Ising trimerized chain, with J₁, J₂, J₃, J₄, J₅ and h

Each cell of an infinite trimerized chain has spins a, b and c, each ±1. A prime marks a spin of the previous cell. The energy is the sum over cells of w = J₁(ab + bc) + J₂ac′ + J₃ac + J₄(ab′ + bc′) + J₅(aa′ + bb′ + cc′) − h(a + b + c). Bound the least energy per cell, E₀, over all sequences, for (J₁, J₂, J₃, J₄, J₅, h) = (2, 3, 2, 2, 2, 4), (3, 4, 7, 5, 5, 18) and (−3, 1, 2, 5, 1, 8).

A sequence is a walk v → v′ on 8 states, the last cell, and w(x) is the cost of appending x. For any function u, u(v′) − u(v) telescopes, so E₀ ≥ min [w + u(v′) − u(v)] over all steps. Any cycle's mean cost is an upper bound, and the best u reaches the minimum mean cycle.

For (2, 3, 2, 2, 2, 4), no step is cheaper than appending +++ to −−−, so E₀ ≥ 4 − 3 + 2 − 4 − 6 − 12 = −19. Let fₖ(v) = min [w + fₖ₋₁(v′)], with f₀ = 0, be the least cost of k steps from v.

v | w(+++) | w(++−) | w(+−+) | w(+−−) | w(−++) | w(−+−) | w(−−+) | w(−−−) | f₁ | f₂ | f₃ | f₄
+++ | 7 | 3 | −1 | 3 | −7 | −3 | −7 | 5 | −7 | −16 | −25 | −30
++− | −7 | −3 | −7 | 5 | −9 | 3 | −1 | 19 | −9 | −14 | −25 | −32
+−+ | −1 | −5 | −1 | 3 | −7 | −3 | 1 | 13 | −7 | −14 | −23 | −30
+−− | −15 | −11 | −7 | 5 | −9 | 3 | 7 | 27 | −15 | −22 | −31 | −40
−++ | 3 | −1 | −5 | −1 | −3 | 1 | −3 | 9 | −5 | −16 | −23 | −32
−+− | −11 | −7 | −11 | 1 | −5 | 7 | 3 | 23 | −11 | −18 | −27 | −36
−−+ | −5 | −9 | −5 | −1 | −3 | 1 | 5 | 17 | −9 | −18 | −23 | −34
−−− | −19 | −15 | −11 | 1 | −5 | 7 | 11 | 31 | −19 | −26 | −35 | −44

Cutting the walk into free pieces of k steps gives E₀ ≥ min fₖ/k = −19, −13, −35/3, −11. Karp's algorithm finds the cycle (+++ −−+ ++− −++ +−−), which gives E₀ ≤ −41/5, leaving gaps of 28%, 12%, 8.8%, 7.1%. Gaps are relative to the full range of the energy per cell, from the minimum to the maximum mean cycle, 196/5. Take u = min [fₖ + (41/5)k] over k = 0 to 4. Then no excess Δ = w + u(v′) − u(v) + 41/5 is negative:

v | u | Δ(+++) | Δ(++−) | Δ(+−+) | Δ(+−−) | Δ(−++) | Δ(−+−) | Δ(−−+) | Δ(−−−)
+++ | −2/5 | 76/5 | 54/5 | 38/5 | 22/5 | 8/5 | 12/5 | 0 | 12/5
++− | −4/5 | 8/5 | 26/5 | 2 | 34/5 | 0 | 44/5 | 32/5 | 84/5
+−+ | 0 | 34/5 | 12/5 | 36/5 | 4 | 6/5 | 2 | 38/5 | 10
+−− | −36/5 | 0 | 18/5 | 42/5 | 66/5 | 32/5 | 76/5 | 104/5 | 156/5
−++ | 0 | 54/5 | 32/5 | 16/5 | 0 | 26/5 | 6 | 18/5 | 6
−+− | −16/5 | 0 | 18/5 | 2/5 | 26/5 | 32/5 | 76/5 | 64/5 | 116/5
−−+ | −8/5 | 22/5 | 0 | 24/5 | 8/5 | 34/5 | 38/5 | 66/5 | 78/5
−−− | −56/5 | 0 | 18/5 | 42/5 | 66/5 | 72/5 | 116/5 | 144/5 | 196/5

Δ vanishes along +−− → +++ → −−+ → ++− → −++ → +−−, which repeats (+++ −−+ ++− −++ +−−), so E₀ = (2J₁ + J₂ − 3J₃ − 6J₄ − 9J₅ − 3h)/5 = −41/5. No other cycle ties. A cheapest fault, …(+++ −−+ ++− −++ +−−) +++ −++ +−− (+++ −−+ ++− −++ +−−)…, pays 8/5 on +++ → −++. Now vary h ≥ 0 alone. As E₀ is concave, certificates at the crossings and limits (not shown) prove the whole table.

a ground state | E₀ | range
(+++ −−−) | −7 | 0 ≤ h ≤ 2
(+++ −−+ ++− −++ +−−) | (−29 − 3h)/5 | 2 ≤ h ≤ 16/3
(+++ −++ +−−) | (−11 − 3h)/3 | 16/3 ≤ h ≤ 22/3
(+++ −++ +−+ ++−) | −3h/2 | 22/3 ≤ h ≤ 10
(+++ −++ ++−) | (5 − 5h)/3 | 10 ≤ h ≤ 13
(+++) | 19 − 3h | h ≥ 13

For (3, 4, 7, 5, 5, 18), no step is cheaper than appending +++ to −−−, so E₀ ≥ 6 − 4 + 7 − 10 − 15 − 54 = −70.

v | w(+++) | w(++−) | w(+−+) | w(+−−) | w(−++) | w(−+−) | w(−−+) | w(−−−) | f₁ | f₂ | f₃ | f₄
+++ | −12 | −6 | −8 | 10 | −24 | 10 | −8 | 38 | −24 | −50 | −84 | −108
++− | −40 | −14 | −16 | 22 | −36 | 18 | 0 | 66 | −40 | −64 | −96 | −124
+−+ | −32 | −26 | −8 | 10 | −24 | 10 | 12 | 58 | −32 | −66 | −90 | −122
+−− | −60 | −34 | −16 | 22 | −36 | 18 | 20 | 86 | −60 | −84 | −110 | −144
−++ | −22 | −16 | −18 | 0 | −14 | 20 | 2 | 48 | −22 | −60 | −84 | −112
−+− | −50 | −24 | −26 | 12 | −26 | 28 | 10 | 76 | −50 | −74 | −100 | −134
−−+ | −42 | −36 | −18 | 0 | −14 | 20 | 22 | 68 | −42 | −76 | −100 | −132
−−− | −70 | −44 | −26 | 12 | −26 | 28 | 30 | 96 | −70 | −94 | −120 | −154

So E₀ ≥ min fₖ/k = −70, −47, −40, −77/2. Karp's algorithm finds the cycle (+++ −++ +−−), which gives E₀ ≤ −28, leaving gaps of 34%, 15%, 9.7%, 8.5%. Gaps are relative to the full range, 124. Take u = min [fₖ + 28k] over k = 0 to 4. Then no excess Δ = w + u(v′) − u(v) + 28 is negative:

v | u | Δ(+++) | Δ(++−) | Δ(+−+) | Δ(+−−) | Δ(−++) | Δ(−+−) | Δ(−−+) | Δ(−−−)
+++ | 0 | 16 | 10 | 10 | 6 | 0 | 16 | 0 | 24
++− | −12 | 0 | 14 | 14 | 30 | 0 | 36 | 20 | 64
+−+ | −10 | 6 | 0 | 20 | 16 | 10 | 26 | 30 | 54
+−− | −32 | 0 | 14 | 34 | 50 | 20 | 56 | 60 | 104
−++ | −4 | 10 | 4 | 4 | 0 | 14 | 30 | 14 | 38
−+− | −22 | 0 | 14 | 14 | 30 | 20 | 56 | 40 | 84
−−+ | −20 | 6 | 0 | 20 | 16 | 30 | 46 | 50 | 74
−−− | −42 | 0 | 14 | 34 | 50 | 40 | 76 | 80 | 124

Δ vanishes along +−− → +++ → −++ → +−−, which repeats (+++ −++ +−−), so E₀ = (2J₁ − J₂ − J₃ − 2J₄ − 3J₅ − 3h)/3 = −28. Other cycles, such as (+++ −−+ ++−) and (+++ −−+ ++− −++ +−−), have no excess either. In all, 7 steps on 5 states lie on such cycles. The largest eigenvalue of their adjacency matrix is the root 1.3640 of x⁵ − 2x² − 1, whose logarithm, 0.310, is the residual entropy per cell. Now vary J₃ alone.

a ground state | E₀ | range
(+++ +−+) | J₃ − 27 | J₃ ≤ 0
(+++ −++ +−+ ++−) | −27 | 0 ≤ J₃ ≤ 4
(+++ −++ +−−) | (−77 − J₃)/3 | 4 ≤ J₃ ≤ 7
(+++ −−+ ++− −++ +−−) | (−119 − 3J₃)/5 | 7 ≤ J₃ ≤ 12
(++− −++) | −19 − J₃ | J₃ ≥ 12

For (−3, 1, 2, 5, 1, 8), no step is cheaper than appending +++ to −−−, so E₀ ≥ −6 − 1 + 2 − 10 − 3 − 24 = −42.

v | w(+++) | w(++−) | w(+−+) | w(+−−) | w(−++) | w(−+−) | w(−−+) | w(−−−) | f₁ | f₂ | f₃ | f₄
+++ | −14 | 2 | 2 | 6 | −10 | 14 | −6 | 6 | −14 | −36 | −50 | −72
++− | −28 | −8 | 8 | 16 | −20 | 8 | 4 | 20 | −28 | −42 | −64 | −78
+−+ | −26 | −10 | −6 | −2 | −2 | 22 | 6 | 18 | −26 | −42 | −62 | −78
+−− | −40 | −20 | 0 | 8 | −12 | 16 | 16 | 32 | −40 | −54 | −76 | −90
−++ | −16 | 0 | 0 | 4 | −8 | 16 | −4 | 8 | −16 | −36 | −52 | −72
−+− | −30 | −10 | 6 | 14 | −18 | 10 | 6 | 22 | −30 | −44 | −66 | −80
−−+ | −28 | −12 | −8 | −4 | 0 | 24 | 8 | 20 | −28 | −44 | −64 | −80
−−− | −42 | −22 | −2 | 6 | −10 | 18 | 18 | 34 | −42 | −56 | −78 | −92

So E₀ ≥ min fₖ/k = −42, −28, −26, −23. Karp's algorithm finds the cycle (+++ −−−), which gives E₀ ≤ −18, leaving gaps of 46%, 19%, 15%, 9.6%. Gaps are relative to the full range, 52. Take u = min [fₖ + 18k] over k = 0 to 4. Then no excess Δ = w + u(v′) − u(v) + 18 is negative:

v | u | Δ(+++) | Δ(++−) | Δ(+−+) | Δ(+−−) | Δ(−++) | Δ(−+−) | Δ(−−+) | Δ(−−−)
+++ | 0 | 4 | 10 | 12 | 2 | 8 | 20 | 2 | 0
++− | −10 | 0 | 10 | 28 | 22 | 8 | 24 | 22 | 24
+−+ | −8 | 0 | 6 | 12 | 2 | 24 | 36 | 22 | 20
+−− | −22 | 0 | 10 | 32 | 26 | 28 | 44 | 46 | 48
−++ | 0 | 2 | 8 | 10 | 0 | 10 | 22 | 4 | 2
−+− | −12 | 0 | 10 | 28 | 22 | 12 | 28 | 26 | 28
−−+ | −10 | 0 | 6 | 12 | 2 | 28 | 40 | 26 | 24
−−− | −24 | 0 | 10 | 32 | 26 | 32 | 48 | 50 | 52

Δ vanishes along −−− → +++ → −−−, which repeats (+++ −−−), so E₀ = 2J₁ − J₂ + J₃ − 2J₄ − 3J₅ = −18. No other cycle ties. A cheapest fault, …(+++ −−−) +++ +−− +++ −−− (+++ −−−)…, pays 2 on +++ → +−−. Now vary h ≥ 0 alone.

a ground state | E₀ | range
(+++ −−−) | −18 | 0 ≤ h ≤ 9
(+++ +−−) | −9 − h | 9 ≤ h ≤ 19/2
(+++) | 10 − 3h | h ≥ 19/2